Testing second-order perturbation theory for a quadratic-plus-quartic potential in three dimensions

(a) A particle in three dimensions has H = −∇² + V with V = r⁴/2 + 3r²/5 (ħ²/2m = 1). E₀ is its lowest energy with angular momentum ℓ = 3. Let C be the energy through second order in P = r⁴/2 − 2r²/5. First order is too high and the second-order term is negative, which suggests E₀ ≥ C. Prove or refute this.
(b) As in (a), with V = r⁴/2 + 18r²/5.

Bounds are rounded outwards (lower ones down, upper ones up), and in the proof C is rounded towards E₀. Gaps and percentages come from the rounded numbers as printed.

(a) Writing ψ = r³Yf(r), with Y a spherical harmonic, makes f a radial function in 9 dimensions, with ∇²f = f″ + 8f′/r and weight r⁸.

Without P the state is φ = e^(−r²/2), at energy 9. Averaging over the normalized φ², ⟨rⁿ⁺²⟩/⟨rⁿ⟩ = (n + 9)/2, so ⟨r²⟩ = 9/2, ⟨r⁴⟩ = 99/4, ⟨r⁶⟩ = 1287/8 and ⟨r⁸⟩ = 19305/16. Then the first order is ⟨r⁴/2 − 2r²/5⟩ = 99/8 − 9/5 = 423/40. The correction gφ solves −∇²g + 2rg′ = −r⁴/2 + 2r²/5 + 423/40, and matching powers gives g = −r⁴/16 − 47r²/80. The second order is
  ⟨g(P − 423/40)⟩ = ⟨−r⁸/32 − 43r⁶/160 + 2867r⁴/3200 + 19881r²/3200⟩ = −19305/512 − 55341/1280 + 283833/12800 + 178929/6400 = −49293/1600
so C = 9 + 423/40 − 49293/1600 = −17973/1600 < −11.2331.

For real W(r), integrating ‖f′ + Wf‖² by parts gives H = A†A + U, with A = d/dr + W and U = V + div W − W², where div W = W′ + 8W/r (it is enough to treat f that vanish near r = 0). As A†A ≥ 0, E₀ ≥ inf U, and a number lies under U if the difference can be written with no negative term. With W = ar, U = r⁴/2 + (3/5 − a²)r² + 9a, and inf U is largest near a = 1.77. For W = 5r/3,
  div W = 15 and W² = 25r²/9
  U = r⁴/2 − 98r²/45 + 15
  U − 63/5 = r⁴/2 − 98r²/45 + 12/5 = (1/2)(r² − 98/45)² + 58/2025 ≥ 0
so E₀ ≥ 63/5 = 12.6. That exceeds C, so the claim is true here.

Upper bound. The mean energy of any trial state is at least E₀. The state f = e^(−ar²/2) has ⟨rⁿ⁺²⟩/⟨rⁿ⟩ = (n + 9)/(2a), and kinetic energy 9a/2. So ⟨H⟩ = 9a/2 + 99/(8a²) + 27/(10a), which has a minimum near a = 1.88, and a = 9/5 gives E₀ ≤ 81/10 + 275/72 + 3/2 = 4831/360 < 13.4195.

A more flexible state does better. Take f = (1 + 4r²/5)φ with φ = e^(−6r²/5), so that f′/φ = −48r³/25 − 4r/5. Averaging over the normalized φ², ⟨rⁿ⁺²⟩/⟨rⁿ⟩ = 5(n + 9)/24, so ⟨r²⟩ = 15/8, ⟨r⁴⟩ = 275/64, ⟨r⁶⟩ = 17875/1536 and ⟨r⁸⟩ = 446875/12288. Then
  norm = ⟨16r⁴/25 + 8r²/5 + 1⟩ = 11/4 + 3 + 1 = 27/4
  kinetic = ⟨2304r⁶/625 + 384r⁴/125 + 16r²/25⟩ = 429/10 + 66/5 + 6/5 = 573/10
  potential = ⟨8r⁸/25 + 148r⁶/125 + 73r⁴/50 + 3r²/5⟩ = 17875/1536 + 5291/384 + 803/128 + 9/8 = 16801/512
and E₀ ≤ (573/10 + 16801/512)/(27/4) < 13.3503.

So 12.6000 ≤ E₀ ≤ 13.3503, a gap of 5.6% of the height above the bottom of the well. Numerically (uncertified) E₀ ≈ 13.34436. On the same scale the lower bound misses it by 5.6%, and the upper bounds 13.4195 and 13.3503 by 0.56% and 0.045%. C ≈ −11.23313 lies below the numerical E₀ by 184% of that scale.

(b) Without P the state is φ = e^(−r²), at energy 18. Averaging over the normalized φ², ⟨rⁿ⁺²⟩/⟨rⁿ⟩ = (n + 9)/4, so ⟨r²⟩ = 9/4, ⟨r⁴⟩ = 99/16, ⟨r⁶⟩ = 1287/64 and ⟨r⁸⟩ = 19305/256. Then the first order is ⟨r⁴/2 − 2r²/5⟩ = 99/32 − 9/10 = 351/160. The correction gφ solves −∇²g + 4rg′ = −r⁴/2 + 2r²/5 + 351/160, and matching powers gives g = −r⁴/32 − 39r²/320. The second order is
  ⟨g(P − 351/160)⟩ = ⟨−r⁸/64 − 31r⁶/640 + 3003r⁴/25600 + 13689r²/51200⟩ = −19305/16384 − 39897/40960 + 297297/409600 + 123201/204800 = −42237/51200
so C = 18 + 351/160 − 42237/51200 < 19.3689.

With W = br² + ar, U = (1/2 − b²)r⁴ − 2abr³ + (18/5 − a²)r² + 10br + 9a, and inf U is largest near a = 2.17 and b = 0.152. For W = r²/8 + 13r/6,
  div W = 5r/4 + 39/2 and W² = r⁴/64 + 13r³/24 + 169r²/36
  U = 31r⁴/64 − 13r³/24 − 197r²/180 + 5r/4 + 39/2
  U − 175/9 = (r − 4/3)²(31r²/64 + 3r/4 + 1/32) + 19r²/1440 ≥ 0
so E₀ ≥ 175/9 > 19.4444. That exceeds C, so the claim is true here.

Upper bound. The state f = e^(−ar²/2) has ⟨rⁿ⁺²⟩/⟨rⁿ⟩ = (n + 9)/(2a), and kinetic energy 9a/2. So ⟨H⟩ = 9a/2 + 99/(8a²) + 81/(5a), which has a minimum near a = 2.42, and a = 12/5 gives E₀ ≤ 54/5 + 275/128 + 27/4 = 12607/640 < 19.6985.

A more flexible state does better. Take f = (1 + 5r²/16)φ with φ = e^(−45r²/32), so that f′/φ = −225r³/256 − 35r/16. Averaging over the normalized φ², ⟨rⁿ⁺²⟩/⟨rⁿ⟩ = 8(n + 9)/45, so ⟨r²⟩ = 8/5, ⟨r⁴⟩ = 704/225, ⟨r⁶⟩ = 73216/10125 and ⟨r⁸⟩ = 585728/30375. Then
  norm = ⟨25r⁴/256 + 5r²/8 + 1⟩ = 11/36 + 1 + 1 = 83/36
  kinetic = ⟨50625r⁶/65536 + 7875r⁴/2048 + 1225r²/256⟩ = 715/128 + 385/32 + 245/32 = 3235/128
  potential = ⟨25r⁸/512 + 85r⁶/128 + 11r⁴/4 + 18r²/5⟩ = 1144/1215 + 9724/2025 + 1936/225 + 144/25 = 122156/6075
and E₀ ≤ (3235/128 + 122156/6075)/(83/36) < 19.6836.

So 19.4444 ≤ E₀ ≤ 19.6836, a gap of 1.2% of the height above the bottom of the well. Numerically (uncertified) E₀ ≈ 19.68086. On the same scale the lower bound misses it by 1.2%, and the upper bounds 19.6985 and 19.6836 by 0.090% and 0.014%. C ≈ 19.36881 lies below the numerical E₀ by 1.6% of that scale.